Contact forces on a line: energy bounds for AABBC with masses 4 : 4 : 1

Particles on a continuous line, at zero total momentum, have H = Σpᵢ²/2mᵢ − Σgᵢⱼ δ(xᵢ − xⱼ), with ħ = 1, masses m_A = 4, m_B = 4 and m_C = 1, and couplings g_AA = 0, g_AB = 3, g_AC = 4, g_BB = 1 and g_BC = 1. Like particles are bosons. Bound the bottom E of the spectrum of AABBC, and test its stability.

Bounds given as decimals are rounded outwards (lower ones down, upper ones up), and decimal values of ε down. Percentages come from the printed numbers.

Pairs. If the kinetic energy is shared out as Σaᵢⱼpᵢⱼ², with pᵢⱼ conjugate to xᵢ − xⱼ, each attractive pair contributes at least −g²/4a. With μ the reduced mass, the naive a = 1/(8μ) drops the pairs' overall motion, and Hall and Post's a = (mᵢ + mⱼ)/(2μΣm) does not. Their optimized version also mixes spectators' momenta into each pᵢⱼ (particles are numbered alphabetically). Percentages are gaps to the best upper bound, relative to its size.
The attractive pairs AB, AC, BB and BC get a = (1/16, 5/32, 1/16, 5/32) and E ≥ 4 × (−36) + 2 × (−128/5) − 4 + 2 × (−8/5) = −1012/5 (153%), or a = (2/17, 25/136, 2/17, 25/136) and E ≥ 4 × (−153/8) + 2 × (−544/25) − 17/8 + 2 × (−34/25) ≥ −124.87 (56%). With p₁₃ = (p₁ − p₃)/2 − (7/93)p₂ + (3/62)p₄ + (2/31)p₅, p₁₅ = (p₁ − p₅)/2 + (47/201)p₂ + (20/67)(p₃ + p₄), p₃₄ = (p₃ − p₄)/2 and p₃₅ = (p₃ − p₅)/2 + (18/71)(p₁ + p₂) + (37/142)p₄, the shares can be a = (0.15584, 0.30810, 0.053866, 0.075531), rounded down, and E ≥ −94.98 (19%).

Orderings. Cut space into the orderings of the particles, and split each contact's g into shares y and y′ for the two orderings that meet there. In one ordering, give the particles numbers u that step up by y from left to right. Completing the squares |∂ᵢΨ + 2mᵢuᵢΨ|², with Σmu shifted to 0, absorbs those shares and leaves the energy ε = −2[Σmu² − (Σmu)²/Σm], so E ≥ min ε. One choice is y = g/2. Another is Barta's, 2mᵢuᵢ = −∂ᵢ ln ψ for ψ = exp(−Σκᵢⱼ|xᵢ − xⱼ|) with κ = μg, and then ε is ψ's local energy. Mirror images are counted together.
Here κ = 0 (AA), 6 (AB), 16/5 (AC), 2 (BB) and 4/5 (BC).
ordering | ε for y = g/2 | 2mu from ψ | its ε
AABBC | −518/17 | −76/5, −76/5, 46/5, 66/5, 8 | −3053/25
AABCB | −644/17 | −76/5, −76/5, 46/5, 32/5, 74/5 | −581/5
AACBB | −1058/17 | −76/5, −76/5, 24/5, 54/5, 74/5 | −2781/25
ABABC | −1772/17 | −76/5, −14/5, −16/5, 66/5, 8 | −2123/25
ABACB | −2444/17 | −76/5, −14/5, −16/5, 32/5, 74/5 | −79
ABBAC | −1300/17 | −76/5, −14/5, 6/5, 44/5, 8 | −1793/25
ABBCA | −1436/17 | −76/5, −14/5, 6/5, 8/5, 76/5 | −301/5
ABCAB | −2500/17 | −76/5, −14/5, 0, 16/5, 74/5 | −1463/25
ABCBA | −68 | −76/5, −14/5, 0, 14/5, 76/5 | −1493/25
ACABB | −3130/17 | −76/5, −8/5, −44/5, 54/5, 74/5 | −409/5
ACBAB | −2276/17 | −76/5, −8/5, −6/5, 16/5, 74/5 | −59
BAABC | −740/17 | −74/5, −16/5, −16/5, 66/5, 8 | −2093/25
BAACB | −1220/17 | −74/5, −16/5, −16/5, 32/5, 74/5 | −389/5
BABAC | −124 | −74/5, −16/5, 6/5, 44/5, 8 | −1763/25
BACAB | −260 | −74/5, −16/5, 0, 16/5, 74/5 | −1433/25
BBAAC | −698/17 | −74/5, −54/5, 44/5, 44/5, 8 | −2333/25
Halving is limited by BACAB, where u = (0, 3/2, 7/2, 11/2, 7) and E ≥ −2[1353/4 − (119/2)²/17] = −260 (225%). Barta's choice is limited by AABBC, and gives E ≥ −3053/25 (53%).

Best shares. Maximizing min ε, with y + y′ ≥ g at each contact, is a convex problem, whose solution is rounded here. The last column compares its multipliers with the orderings' probabilities in the best one-term trial state, each rounded so that they add up to 1.
ordering | y | ε | probability
AABBC | 0, 2.419, 0.5, 1.878 | −80.56 | 0.083 / 0.067
AABCB | 0, 2.378, 1.756, −0.878 | −80.56 | 0.040 / 0.034
AACBB | 0, 3.506, −0.756, 0.5 | −80.58 | 0.034 / 0.029
ABABC | 1.349, 0.581, 1.643, 1.996 | −80.58 | 0.101 / 0.094
ABACB | 1.349, 0.622, 2.913, −0.996 | −80.54 | 0.048 / 0.048
ABBAC | 1.614, 0.5, 1.357, 2.402 | −80.56 | 0.108 / 0.110
ABBCA | 1.791, 0.5, 0.537, 1.598 | −80.52 | 0.046 / 0.052
ABCAB | 1.568, 0.327, 1.087, 1.267 | −80.57 | 0.044 / 0.050
ABCBA | 1.733, 0.463, 0.463, 1.733 | −80.59 | 0.021 / 0.024
ACABB | 1.011, 0.494, 1.909, 0.5 | −80.58 | 0.045 / 0.045
ACBAB | 1.289, 0.673, 1.091, 1.209 | −80.56 | 0.049 / 0.056
BAABC | 1.651, 0, 1.941, 2.041 | −80.55 | 0.101 / 0.101
BAACB | 1.651, 0, 3.3, −1.041 | −80.55 | 0.048 / 0.051
BABAC | 1.386, 0.84, 1.059, 2.711 | −80.56 | 0.111 / 0.118
BACAB | 1.432, 0.7, 0.7, 1.432 | −80.57 | 0.023 / 0.027
BBAAC | 0.5, 2.16, 0, 2.989 | −80.58 | 0.098 / 0.094
So E ≥ −80.59, and with six decimals in y, E ≥ −80.56 (0.75%, 0.1 s).

Upper bounds. The state exp(−Σ c × gap between neighbours) is continuous if each rate c depends only on the two groups that the gap separates, and an ordering then has weight Π1/c, as does its mirror image.
Barta's ψ has c = 76/5 (A|ABBC), 74/5 (B|AABC), 8 (C|AABB), 152/5 (AA|BBC), 18 (AB|ABC), 84/5 (AC|ABB), 128/5 (BB|AAC) and 106/5 (BC|AAB), and the weighted mean of its ε gives E ≤ −78.82. Rates (16, 15, 7.6, 28, 20, 18, 25, 21) give −79.56, and a sum of six such terms gives −79.96 (10 s).

Result. The same method bounds the fragments, whose energies are the break-up thresholds. For the whole cluster, −80.56 ≤ E ≤ −79.96. The thresholds obey E(AABB) ≥ −50.62, E(AABC) ≥ −42.63, E(ABBC) ≥ −35.88 and E(ABB) + E(AC) ≥ −29.68, and the rest are no lower than the last, so AABBC is stable by at least 29.